An electron and a repulsive charge in an octant of a ball: local-energy bounds

In effective atomic units, H = −½∇² + 1/r acts in the 3D continuum region r < 2, 0 < θ < π/2, 0 < φ < π/2, with ψ = 0 at r = 2 and ψ = 0 on the flat part of the boundary. Bound E, the lowest level with the angular factor sin²θ cos θ sin 2φ, from both sides. Levels are counted within that sector.

Bounds, including intermediate ones, are rounded outwards (lower ones down, upper ones up). Gaps and shortfalls come from the printed numbers.

Since 1/r ≥ 0.5, and the lowest level without it is at least 6.103, E ≥ 6.603.

The angular factor is an eigenfunction of the angular Laplacian with eigenvalue −12. Put r = 2x and write the radial function as r³ f(x). On 0 < x < 1,
  Hf = [−x f″ − 8f′ + 4f]/(8x).
The boundary condition is f(1) = 0. If f > 0 inside, E lies between the extremes of the local energy e = Hf/f (Barta). For e to stay finite, f needs f′(0) = ½f(0) (the cusp) and f″(1) = −8f′(1).

For f = a₀ + a₁x + a₂x² + a₃x³ that means a₀ − 2a₁ = 0, a₀ + a₁ + a₂ + a₃ = 0 and 4a₁ + 9a₂ + 15a₃ = 0, so f = 12 + 6x − 41x² + 23x³ = (1 − x)(12 + 18x − 23x²). Then e = (381 − 46x)/(48 + 72x − 92x²), which is least near x = 0.43 and greatest at x = 1, so 5.83 ≤ E ≤ 335/28.

Degree 7 allows:
  f = (1 − x)(8 + 12x − 11x² − 25x³ + 16x⁴ + 9x⁵ − 6x⁶) = 8 + 4x − 23x² − 14x³ + 41x⁴ − 7x⁵ − 15x⁶ + 6x⁷,
  f′ = 4 − 46x − 42x² + 164x³ − 35x⁴ − 90x⁵ + 42x⁶,
  f″ = −46 − 84x + 492x² − 140x³ − 450x⁴ + 252x⁵,
  8x·Hf = 430x + 328x² − 1860x³ + 584x⁴ + 1142x⁵ − 648x⁶ + 24x⁷,
  e = (215 + 379x − 551x² − 259x³ + 312x⁴ − 12x⁵)/(32 + 48x − 44x² − 100x³ + 64x⁴ + 36x⁵ − 24x⁶).
Expand both polynomials in x^j(1 − x)^(6 − j):
j | numerator | denominator | ratio
0 | 215 | 32 | 6.719
1 | 1669 | 240 | 6.954
2 | 4569 | 676 | 6.759
3 | 5627 | 844 | 6.667
4 | 3244 | 460 | 7.052
5 | 816 | 120 | 6.800
6 | 84 | 12 | 7.000
The denominators are positive, so f has no other zero and e is a weighted mean of the ratios. Rows 3 and 4, rounded outwards, prove 6.667 ≤ E ≤ 7.053. Subdivision sharpens that to 6.718 ≤ E ≤ 7.000, with e least at x = 0.

The next level in the sector is Δ ≈ 7.63 higher. Polynomials fitted to flatten e about a numerical solution's energy, checked exactly, give:
degree | lower | upper | gap/Δ | seconds
5 | 6.51 | 7.14 | 0.083 | 0.008
7 | 6.833 | 6.881 | 0.0063 | 0.008
9 | 6.8575 | 6.8591 | 2.1e-4 | 0.01
11 | 6.858338 | 6.858371 | 4.3e-6 | 0.02
14 | 6.858354710 | 6.858354754 | 5.8e-9 | 0.02

At E ≈ 6.858 the eigenfunction's series begins 1 + 0.5x − 2.94x² − 1.31x³ + 3.54x⁴ + 1.43x⁵, and f/8 begins 1 + 0.5x − 2.88x² − 1.75x³ + 5.13x⁴ − 0.875x⁵. The printed f of degree 7 has ⟨r⟩ ≈ 1.385, against 1.383 for the eigenfunction (both uncertified). Its bounds are 0.037 Δ apart, while its mean energy is only 1.9e-5 Δ above E (from unrounded values). The comparison bound falls short of the best upper bound by 0.033 Δ (potential's minimum).

Local-energy bounds on the same level with ∂ψ/∂r = −σψ at r = 2:
σ | lower | upper
0 | 3.1452 | 3.1453
0.5 | 3.7033 | 3.7034
5 | 5.7335 | 5.7336
∞ (ψ = 0) | 6.8583 | 6.8584